Handy–Bessis bounds for the potential −1/r + 5r⁴ + r⁶ (two dimensions, ℓ = 0)

A particle in two dimensions has H = ½p² + V(r), with V = −1/r + 5r⁴ + r⁶ and ħ = m = 1. Its angular momentum is ℓ = 0. Bound the lowest level of this sector, E₀.

Bounds, including derived ones, are rounded outwards (lower ones down, upper ones up). Widths come from the printed numbers.

The reduced radial function u obeys −0.5u″ + Uu = Eu, with U = −0.125r⁻² − r⁻¹ + 5r⁴ + r⁶, and vanishes at the origin like √r. The lowest state has no node, so μₜ = ∫rᵗ Gu dr, with G = √r, are the moments of a positive measure. For a test function Gh, (H − E)Gh = GR with
  R = −0.5h″ − 0.5r⁻¹h′ + (r⁶ + 5r⁴ − r⁻¹ − E)h.
At E = E₀, ∫GRu dr = 0. Taking h = rᵗ gives
  μₜ₊₆ + 5μₜ₊₄ − Eμₜ − μₜ₋₁ − 0.5t²μₜ₋₂ = 0
With μ₀ = 1, in terms of E, μ₁, μ₋₁, μ₂, μ₃, μ₄ and μ₅,
  μ₆ = E + μ₋₁ − 5μ₄
  μ₇ = 1 + Eμ₁ + 0.5μ₋₁ − 5μ₅
  μ₈ = 2 − 5E + μ₁ − 5μ₋₁ + Eμ₂ + 25μ₄
  μ₉ = −5 + 4.5μ₁ − 5Eμ₁ − 2.5μ₋₁ + μ₂ + Eμ₃ + 25μ₅

Their Hankel matrix must be positive, also when weighted by r⁻¹. For instance,
  μ₄μ₆ − μ₅² = Eμ₄ − 5μ₄² + μ₄μ₋₁ − μ₅² ≥ 0
  μ₅μ₇ − μ₆² = −E² + 10Eμ₄ + μ₅ − 2Eμ₋₁ + Eμ₁μ₅ − 25μ₄² + 10μ₄μ₋₁ − 5μ₅² + 0.5μ₅μ₋₁ − μ₋₁² ≥ 0
Where that fails, some h has R > 0, which the integral above forbids at E₀. At E = −6,
  h = r² − 1.3r + 0.63
  h′ = 2r − 1.3
  h″ = 2
  R = r⁸ − 1.3r⁷ + 5.63r⁶ − 6.5r⁵ + 3.15r⁴ + 6r² − 8.8r + 3.08 + 0.02r⁻¹
R is positive for r > 0, with minimum 0.13 at r ≈ 0.638. As h > 0 too, the local energy E + R/h exceeds E, and E₀ > −6 (Barta).
At E = −1.1,
  h = r⁴ + 60r³ − 300r² + 490r − 262
  h′ = 4r³ + 180r² − 600r + 490
  h″ = 12r² + 360r − 600
  R = r¹⁰ + 60r⁹ − 295r⁸ + 790r⁷ − 1762r⁶ + 2450r⁵ − 1308.9r⁴ + 65r³ − 398r² + 569r − 178.2 + 17r⁻¹
R is positive for r > 0, with minimum 3.6 at r ≈ 0.211. Here h changes sign at r ≈ 1.21. Kept only where h < 0, so that hR < 0, the test function is a trial state of energy below E, so E₀ < −1.1.
The table has the best bounds found as more moments are used, each with an exactly checked h. Diagonalization guides the search for E. The interval's width is relative to the first excitation energy in this sector, E₁ − E₀ ≈ 9.07.

moments up to | matrix size | E₀ | width | seconds
r⁶ | 4 | none | — | 0.01
r⁸ | 5 | ≥ −5.0 | — | 0.02
r¹⁰ | 6 | [−1.53, −1.15] | 0.042 | 0.02
r¹² | 7 | [−1.382, −1.323] | 0.0065 | 0.03
r¹⁴ | 8 | [−1.3553, −1.344] | 0.0012 | 0.04
r¹⁶ | 9 | [−1.3516, −1.3498] | 2.0×10⁻⁴ | 0.04
r²⁰ | 11 | [−1.350609, −1.350547] | 6.8×10⁻⁶ | 0.07
r²⁴ | 13 | [−1.3505703, −1.3505683] | 2.2×10⁻⁷ | 0.1

With moments up to r¹⁰: without the matrix weighted by r⁻¹, only E₀ ≥ −1.53 is found. Any positive factor may multiply both the measure and the test function, which changes the recursion. With moments up to r¹⁰, and factors scaled to the diagonalized state's size:

factor | E₀ | width
exp(−r) | [−1.41, −1.08] | 0.036
exp(−3r) | [−1.60, −1.20] | 0.044
exp(−7r) | [−1.50, −0.09] | 0.16
exp(−r²) | [−1.49, −0.88] | 0.067
exp(−3r²) | [−1.56, −0.98] | 0.064
exp(−7r²) | [−123.3, 0.5] | 14

With the factor exp(−r),
  R = −0.5h″ + (1 − 0.5r⁻¹)h′ + (r⁶ + 5r⁴ − 0.5 − 0.5r⁻¹ − E)h
  μₜ₊₆ + 5μₜ₊₄ − [0.5 + E]μₜ + 0.5(2t − 1)μₜ₋₁ − 0.5t²μₜ₋₂ = 0
At E = −1.43,
  h = r⁴ − 1.4r³ + 1.1r² − 4r + 3.95
  h′ = 4r³ − 4.2r² + 2.2r − 4
  h″ = 12r² − 8.4r + 2.2
  R = r¹⁰ − 1.4r⁹ + 6.1r⁸ − 11r⁷ + 9.45r⁶ − 20r⁵ + 20.68r⁴ + 2.198r³ − 10.477r² + 4.23r − 0.5265 + 0.025r⁻¹
R is positive for r > 0, with minimum 0.037 at r ≈ 0.445. Also h > 0, so E₀ > −1.43.
At E = −1.334,
  h = r⁶ − 2.9r⁵ + 2r⁴ − 0.05r³ − 0.65r² + 4.56r − 4.574
  h′ = 6r⁵ − 14.5r⁴ + 8r³ − 0.15r² − 1.3r + 4.56
  h″ = 30r⁴ − 58r³ + 24r² − 0.3r − 1.3
  R = r¹² − 2.9r¹¹ + 7r¹⁰ − 14.55r⁹ + 9.35r⁸ + 4.31r⁷ − 6.99r⁶ + 25.8814r⁵ − 52.252r⁴ + 43.2083r³ − 16.6671r² + 3.05304r − 0.234716 + 0.007r⁻¹
R is positive for r > 0, with minimum 0.0047 at r ≈ 0.755. Here h changes sign at r ≈ 1.38, so E₀ < −1.334.

moments up to | E₀ with this factor | width | seconds
r⁶ | none | — | 0.01
r⁸ | [−1.71, −0.8] | 0.10 | 0.02
r¹⁰ | [−1.41, −1.08] | 0.036 | 0.02
r¹² | [−1.41, −1.339] | 0.0078 | 0.03
r¹⁴ | [−1.3525, −1.339] | 0.0015 | 0.03
r¹⁶ | [−1.3525, −1.35022] | 2.5×10⁻⁴ | 0.04
r²⁰ | [−1.35063, −1.350555] | 8.3×10⁻⁶ | 0.08
r²⁴ | [−1.3505702, −1.3505682] | 2.2×10⁻⁷ | 0.1

Together, these bounds put E₀ in [−1.3505702, −1.3505683]. E₀ is concave in the coefficient of r⁶ in V, with slope ⟨r⁶⟩. The same method gives E₀ ≥ −1.3628624 at 0.7 and E₀ ≥ −1.3387338 at 1.3. The chords to E₀ ≤ −1.3505683 at 1 put ⟨r⁶⟩ in [0.0394, 0.0410], and diagonalization gives 0.0402.

Perturbation theory about the Coulomb potential −1.5/r, whose lowest state is √r exp(−3r), multiplies that state by 1 + h₁ + h₂ + …, with
  h₁ = (136080r − 38850r² − 51800r³ − 58275r⁴ − 55944r⁵ − 8820r⁶ − 6480r⁷)/136080
Its partial sums, of the terms as rounded, compare with the best bounds on E₀ as follows.

order | energy term | sum | (sum − nearer bound)/(E₁ − E₀)
0 and 1 | −301/324 ≈ −0.929 | −0.929 | 0.046
2 | ≈ −3.250 | −4.179 | −0.31
3 | ≈ 317.559 | 313.380 | 35

Let E* be the lowest level for ℓ = 1. With test functions r^(3/2) exp(−r) h,
  R = −0.5h″ + (1 − 1.5r⁻¹)h′ + (r⁶ + 5r⁴ − 0.5 + 0.5r⁻¹ − E)h
  μₜ₊₆ + 5μₜ₊₄ − [0.5 + E]μₜ + 0.5(2t + 1)μₜ₋₁ − 0.5t(t + 2)μₜ₋₂ = 0
  μ₆ = 0.5 + E − 0.5μ₋₁ − 5μ₄
  μ₇ = −1.5 + 0.5μ₁ + Eμ₁ + 1.5μ₋₁ − 5μ₅
  μ₈ = 1.5 − 5E − 2.5μ₁ + 2.5μ₋₁ + 0.5μ₂ + Eμ₂ + 25μ₄
At E = 4.16,
  h = r⁶ − 7r⁵ + 17.5r⁴ − 17.4r³ + 4.7r² − r + 2.99
  h′ = 6r⁵ − 35r⁴ + 70r³ − 52.2r² + 9.4r − 1
  h″ = 30r⁴ − 140r³ + 210r² − 104.4r + 9.4
  R = r¹² − 7r¹¹ + 22.5r¹⁰ − 52.4r⁹ + 92.2r⁸ − 88r⁷ + 21.83r⁶ + 34.12r⁵ − 129.1r⁴ + 282.334r³ − 292.802r² + 146.91r − 34.2334 + 2.995r⁻¹
R is positive for r > 0, with minimum 0.020 at r ≈ 0.701. Also h > 0, so E* > 4.16.
At E = 4.5,
  h = r⁶ + 10r⁵ − 44r⁴ + 40r³ + 13r² − 7.8r − 16.7
  h′ = 6r⁵ + 50r⁴ − 176r³ + 120r² + 26r − 7.8
  h″ = 30r⁴ + 200r³ − 528r² + 240r + 26
  R = r¹² + 10r¹¹ − 39r¹⁰ + 90r⁹ − 207r⁸ + 192.2r⁷ + 43.3r⁶ − 82.5r⁵ + 167.5r⁴ − 573r³ + 603r² − 228.5r + 19.8 + 3.35r⁻¹
R is positive for r > 0, with minimum 0.085 at r ≈ 0.966. Here h changes sign at r ≈ 1.42, so E* < 4.5.
Moments up to r²⁴ put E* in [4.327593, 4.3276042], and E* − E₀ in [5.6781613, 5.6781744].